Temple–Kato bounds from the top down for a well between two plateaus

(a) A particle on the line has H = −d²/dx² + V with V = 36 tanh⁴x + 9 tanh²x − (1/4) tanh x (ħ²/2m = 1). E₀ < E₁ < … are its levels. Starting from a crude lower bound on E₂, enclose E₁ and then E₀.
(b) As in (a), with V = 36 tanh⁴x + 9 tanh²x − 9 tanh x.

Bounds are rounded outwards (lower ones down, upper ones up), and energy variances are rounded up. Gaps and percentages come from the rounded numbers as printed.

(a) Put t = tanh x ∈ (−1, 1), so that t′ = 1 − t² and V = 36t⁴ + 9t² − t/4, which tends to 181/4 on the left and 179/4 on the right.

Let E₂ mean the edge of the continuum if there is no third level. The Rosen–Morse potential V₀ = 143t²/4 has levels eₙ = 143/4 − (11/2 − n)² while 11/2 − n > 0, and a continuum from 143/4. Since
  V − V₀ + 41/8 = 36t⁴ − 107t²/4 − t/4 + 41/8 = 36(t² − 3/8)² + (1/4)(t − 1/2)² ≥ 0
min–max gives E₂ ≥ 47/2 − 41/8 = 147/8.

Write η for a state's mean energy and σ² for its variance. For χ = tφ with φ = (sech x)^(9/2), (H − 12)χ = (36t⁵ − 107t³/4 − t²/4 + 7t/2)φ. Averaging over the normalized φ², (n + 9)⟨tⁿ⁺¹⟩ = n⟨tⁿ⁻¹⟩, so ⟨t²⟩ = 1/10, ⟨t³⟩ = 0, ⟨t⁴⟩ = 1/40, ⟨t⁵⟩ = 0, ⟨t⁶⟩ = 1/112, ⟨t⁷⟩ = 0, ⟨t⁸⟩ = 1/256 and ⟨t¹⁰⟩ = 1/512. Then
  ‖χ‖² = ⟨t²⟩ = 1/10
  (χ, (H − 12)χ) = ⟨36t⁶ − 107t⁴/4 − t³/4 + 7t²/2⟩ = 9/28 − 107/160 + 7/20 = 3/1120
  ‖(H − 12)χ‖² = ⟨1296t¹⁰ − 1926t⁸ − 18t⁷ + 15481t⁶/16 + 107t⁵/8 − 2995t⁴/16 − 7t³/4 + 49t²/4⟩ = 81/32 − 963/128 + 15481/1792 − 599/128 + 49/40 = 1721/8960
so η₁ = 12 + (3/1120)/(1/10) = 1347/112 and σ₁² = (1721/8960)/(1/10) − (3/112)² < 1.93. As (H − E₁)(H − 147/8) ≥ 0, E₁ ≥ 1347/112 − 1.93/(147/8 − 1347/112) > 11.722.

Now E₁ ≥ 23/2 serves in Temple's inequality for the lowest level. For ψ = φ = (sech x)^(9/2), (H − 9/2)ψ = (36t⁴ − 63t²/4 − t/4)φ. With ⟨t⟩ = 0 as well,
  (ψ, (H − 9/2)ψ) = ⟨36t⁴ − 63t²/4 − t/4⟩ = 9/10 − 63/40 = −27/40
  ‖(H − 9/2)ψ‖² = ⟨1296t⁸ − 1134t⁶ − 18t⁵ + 3969t⁴/16 + 63t³/8 + t²/16⟩ = 81/16 − 81/8 + 3969/640 + 1/160 = 733/640
so η = 9/2 − 27/40 = 153/40 and σ² = 733/640 − (27/40)² = 2207/3200. Thus E₀ ≥ 153/40 − (2207/3200)/(23/2 − 153/40) = 18347/4912 > 3.735.

Since E₀ ≤ 153/40, also (H − 153/40)(H − E₁) ≥ 0, and χ gives Kato's E₁ ≤ 1347/112 + 1.93/(1347/112 − 153/40) < 12.263.

So 3.735 ≤ E₀ ≤ 3.825, a gap of 2.4% of the zero-point energy (3.81). Numerically (uncertified) E₀ ≈ 3.8037. On the same scale the lower bound misses it by 1.8%, and the upper by 0.56%. The interval 11.722 ≤ E₁ ≤ 12.263, around the numerical 11.9672, is 6.6% of the numerical spacing.

(b) Put t = tanh x ∈ (−1, 1), so that t′ = 1 − t² and V = 36t⁴ + 9t² − 9t, which tends to 54 on the left and 36 on the right.

The Rosen–Morse potential V₀ = 42t² − 9t has levels eₙ = 42 − (6 − n)² − (81/4)/(6 − n)² while 6 − n > 3√2/2, and a continuum from 33. Since
  V − V₀ + 38/5 = 36t⁴ − 33t² + 38/5 = 36(t² − 11/24)² + 3/80 ≥ 0
min–max gives E₂ ≥ 1583/64 − 38/5 = 5483/320 > 17.

For χ = (t − 1/4)φ with φ = e^x·(sech x)^(9/2), (H − 11)χ = (36t⁵ − 9t⁴ − 107t³/4 + 95t²/16 + 7t/2 − 1/8)φ. Averaging over the normalized φ², (n + 9)⟨tⁿ⁺¹⟩ = n⟨tⁿ⁻¹⟩ + 2⟨tⁿ⟩, so ⟨t⟩ = 2/9, ⟨t²⟩ = 13/90, ⟨t³⟩ = 1/15, ⟨t⁴⟩ = 17/360, ⟨t⁵⟩ = 1/36, ⟨t⁶⟩ = 1/48, ⟨t⁷⟩ = 1/72, ⟨t⁸⟩ = 25/2304, ⟨t⁹⟩ = 1/128 and ⟨t¹⁰⟩ = 29/4608. Then
  ‖χ‖² = ⟨t² − t/2 + 1/16⟩ = 13/90 − 1/9 + 1/16 = 23/240
  (χ, (H − 11)χ) = ⟨36t⁶ − 18t⁵ − 49t⁴/2 + 101t³/8 + 129t²/64 − t + 1/32⟩ = 3/4 − 1/2 − 833/720 + 101/120 + 559/1920 − 2/9 + 1/32 = 67/1920
  ‖(H − 11)χ‖² = ⟨1296t¹⁰ − 648t⁹ − 1845t⁸ + 909t⁷ + 13771t⁶/16 − 12469t⁵/32 − 38335t⁴/256 + 193t³/4 + 689t²/64 − 7t/8 + 1/64⟩ = 261/32 − 81/16 − 5125/256 + 101/8 + 13771/768 − 12469/1152 − 130339/18432 + 193/60 + 8957/5760 − 7/36 + 1/64 = 2015/6144
so η₁ = 11 + (67/1920)/(23/240) = 2091/184 and σ₁² = (2015/6144)/(23/240) − (67/184)² < 3.29. As (H − E₁)(H − 17) ≥ 0, E₁ ≥ 2091/184 − 3.29/(17 − 2091/184) > 10.780.

Now E₁ ≥ 21/2 serves in Temple's inequality for the lowest level. For ψ = φ = e^x·sech⁵x, (H − 4)ψ = (36t⁴ − 21t² + t)φ. Averaging over the normalized φ², (n + 10)⟨tⁿ⁺¹⟩ = n⟨tⁿ⁻¹⟩ + 2⟨tⁿ⟩, so ⟨t⟩ = 1/5, ⟨t²⟩ = 7/55, ⟨t³⟩ = 3/55, ⟨t⁴⟩ = 27/715, ⟨t⁵⟩ = 3/143, ⟨t⁶⟩ = 1/65 and ⟨t⁸⟩ = 7/935. Then
  (ψ, (H − 4)ψ) = ⟨36t⁴ − 21t² + t⟩ = 972/715 − 147/55 + 1/5 = −796/715
  ‖(H − 4)ψ‖² = ⟨1296t⁸ − 1512t⁶ + 72t⁵ + 441t⁴ − 42t³ + t²⟩ = 9072/935 − 1512/65 + 216/143 + 11907/715 − 126/55 + 7/55 = 29672/12155
so η = 4 − 796/715 = 2064/715 and σ² = 29672/12155 − (796/715)² < 1.21. Thus E₀ ≥ 2064/715 − 1.21/(21/2 − 2064/715) > 2.727.

Since E₀ ≤ 2064/715, also (H − 2064/715)(H − E₁) ≥ 0, and χ gives Kato's E₁ ≤ 2091/184 + 3.29/(2091/184 − 2064/715) < 11.753.

So 2.727 ≤ E₀ ≤ 2.887, a gap of 3.6% of the zero-point energy (4.44). Numerically (uncertified) E₀ ≈ 2.8429. On the same scale the lower bound misses it by 2.6%, and the upper by 0.99%. The interval 10.780 ≤ E₁ ≤ 11.753, around the numerical 11.3934, is 11% of the numerical spacing. Note that η₁ ≈ 11.3641 lies below E₁, so it is no upper bound.